Confining the equilibrium size of ³Σu⁺ in two electrons on three charges 2/3 (line)

Two electrons move in the continuum around fixed point charges: X(1), X(2) and X(3) lie on a line in that order, with spacing R. In atomic units Ĥ = h₁ + h₂ + 1/r₁₂ + C/R, with h = −∇²/2 − (2/3)/r_X(1) − (2/3)/r_X(2) − (2/3)/r_X(3). Here C/R is the centres' exact repulsion, so C is 2·(4/9)/1 + (4/9)/2 ≈ 1.111. The point group is D∞h, of whose rotations about the z axis only multiples of 45° are used to sort the states. E(R) is the lowest level in ³Σu⁺ (transforming like z). Where is its minimum, with the shape held fixed?

Bounds are rounded outwards (lower ones down, upper ones up), C is rounded down in the bound for small R, and each chord's constant term comes from its rounded slope. Gaps and percentages come from the printed numbers, and the gaps are rounded up.

At each size, h is replaced by certified lower bounds on its levels, and 1/r₁₂ by the smaller (Q r₁₂ Q)⁻¹ on a set Q of orbital pairs. That is Bazley's lower bound on E, and it also gives a ρ below the next level. A normalized ψ of K correlated Gaussians gives the upper bound λ, with residual r = (Ĥ − λ)ψ. For a shift c that makes Ĥ + c positive, (Ĥ − E)(Ĥ − ρ)/(Ĥ + c) ≥ 0. This weighted form of Temple's inequality puts E within the gap μ(ρ + c)/(ρ − λ) of λ, for a certified μ ≥ ⟨r|(Ĥ + c)⁻¹|r⟩, rounded up far enough to cover the rounding of λ. An uncertified scan with a small basis locates the well and guides the choice of sizes. At R = 2.6, where ρ = −0.406 and c = 1.823:

K | λ | weighted gap
8 | −0.6038 | 0.00596·1.417/0.1978 ≤ 0.0427
16 | −0.60597 | 0.00114·1.417/0.19997 ≤ 0.00808
32 | −0.606395 | 0.000141·1.417/0.200395 ≤ 0.000998
64 | −0.6064452 | 1.11×10⁻⁵·1.417/0.2004452 ≤ 0.0000785
128 | −0.60644899 | 9.30×10⁻⁷·1.417/0.20044899 ≤ 0.00000658
256 | −0.60644928 | 1.57×10⁻⁷·1.417/0.20044928 ≤ 0.00000111

The well's lowest upper bound is U = −0.60644928, at R = 2.6. Other sizes, each with its own c, can do with fewer Gaussians where they lie well above that:

R | Bazley | ρ | K | λ | weighted gap | best lower bound L | seconds
0.8 | −0.1260 | −0.038 | 8 | −0.1171 | 0.0122·2.974/0.0791 ≤ 0.4587 | −0.1260 | 14
1.7 | −0.5610 | −0.379 | 8 | −0.5557 | 0.00670·1.758/0.1767 ≤ 0.0667 | −0.5610 | 14
2.3 | −0.6047 | −0.404 | 64 | −0.6029106 | 1.14×10⁻⁵·1.503/0.1989106 ≤ 0.0000862 | −0.6029968 | 16
2.51 | −0.6077 | −0.407 | 128 | −0.60613951 | 8.40×10⁻⁷·1.441/0.19913951 ≤ 0.00000608 | −0.60614559 | 22
2.577 | −0.6080 | −0.406 | 256 | −0.606421617 | 1.18×10⁻⁷·1.413/0.200421617 ≤ 0.000000832 | −0.606422449 | 61
2.596 | −0.6079 | −0.406 | 256 | −0.606446884 | 1.19×10⁻⁷·1.416/0.200446884 ≤ 0.000000841 | −0.606447725 | 60
2.6 | −0.6079 | −0.406 | 256 | −0.60644928 | 1.57×10⁻⁷·1.417/0.20044928 ≤ 0.00000111 | −0.60645039 | 64
2.619 | −0.6080 | −0.406 | 256 | −0.606447250 | 1.17×10⁻⁷·1.42/0.200447250 ≤ 0.000000829 | −0.606448079 | 68
2.637 | −0.6079 | −0.406 | 256 | −0.606425272 | 1.34×10⁻⁷·1.423/0.200425272 ≤ 0.000000952 | −0.606426224 | 58
2.7 | −0.6075 | −0.406 | 128 | −0.60620362 | 9.08×10⁻⁷·1.393/0.20020362 ≤ 0.00000632 | −0.60620994 | 20
2.9 | −0.6055 | −0.405 | 64 | −0.6042393 | 1.12×10⁻⁵·1.362/0.1992393 ≤ 0.0000766 | −0.6043159 | 16
3.6 | −0.5899 | −0.390 | 16 | −0.58838 | 0.00102·1.272/0.19838 ≤ 0.00655 | −0.5899 | 14
6 | −0.5290 | −0.462 | 8 | −0.5252 | 0.00575·1.123/0.0632 ≤ 0.1022 | −0.5290 | 9.4
13 | −0.4751 | −0.463 | 8 | −0.47451 | 0.000327·1.182/0.01151 ≤ 0.03359 | −0.4751 | 19
27 | −0.4596 | −0.456 | 8 | −0.45874 | 0.000305·1.233/0.00274 ≤ 0.13725 | −0.4596 | 13

Scaling lengths by R turns R²Ĥ into a kinetic energy plus R times a fixed potential, so R²E is concave and lies above its chords. Between sizes a and b, R²(E − U) is therefore at least its own chord less |U|(R − a)(b − R). Give each size with L > U the reach w = R√((L − U)/|U|), rounded down. By Cauchy–Schwarz, E stays above U between two sizes whose reaches add up to more than the step between them:

R | L − U | w | w + next w, against the step
0.8 | 0.48044928 | 0.712 | 1.177 > 0.9
1.7 | 0.04544928 | 0.465 | 0.638 > 0.6
2.3 | 0.00345248 | 0.173 | 0.2291 > 0.21
2.51 | 0.00030369 | 0.0561 | 0.0732 > 0.067
2.577 | 0.000026831 | 0.0171 | 0.02125 > 0.019
2.596 | 0.000001555 | 0.00415 | —
2.6 | −0.00000111 | no reach | —
2.619 | 0.000001201 | 0.00368 | 0.01988 > 0.018
2.637 | 0.000023056 | 0.0162 | 0.0698 > 0.063
2.7 | 0.00023934 | 0.0536 | 0.2256 > 0.2
2.9 | 0.00213338 | 0.172 | 0.766 > 0.7
3.6 | 0.01654928 | 0.594 | 2.734 > 2.4
6 | 0.07744928 | 2.14 | 8.19 > 7
13 | 0.13134928 | 6.05 | 19.25 > 14
27 | 0.14684928 | 13.2 | —

For small R, uniting the centres and dropping the electrons' repulsion (1s 2s, charge 2) gives E ≥ −2.5 + 1.1111/R, which is at least −0.28 up to R = 0.5. Its reach there is 0.366, and 1.078 > 0.3 joins it to R = 0.8. For large R, the lowest level of h is above −0.2726 at R = 27 and never falls on stretching (Lieb and Simon), so from there on E ≥ −0.5452 > U. Over all R, then, E is lowest between R = 2.596 and 2.619 (±0.44%). The chords there, rounded down to R²E ≥ 4.10497156 − 3.15560623R and 4.12739414 − 3.16423030R, keep E above −0.6064504 and −0.6064574, so that minimum is in [−0.6064574, −0.60644928]. The minimum is between 0.16200483 and 0.1620130 below separated centres with one 1s electron on a charge 2/3 and one 1s electron on another charge 2/3 (−2/9 − 2/9 = −4/9), a depth known to ±0.0025%. Other ways of breaking up, or of changing shape, may lie lower. Bazley's bounds alone first exceed U at R = 2.3 and 2.9, going outwards.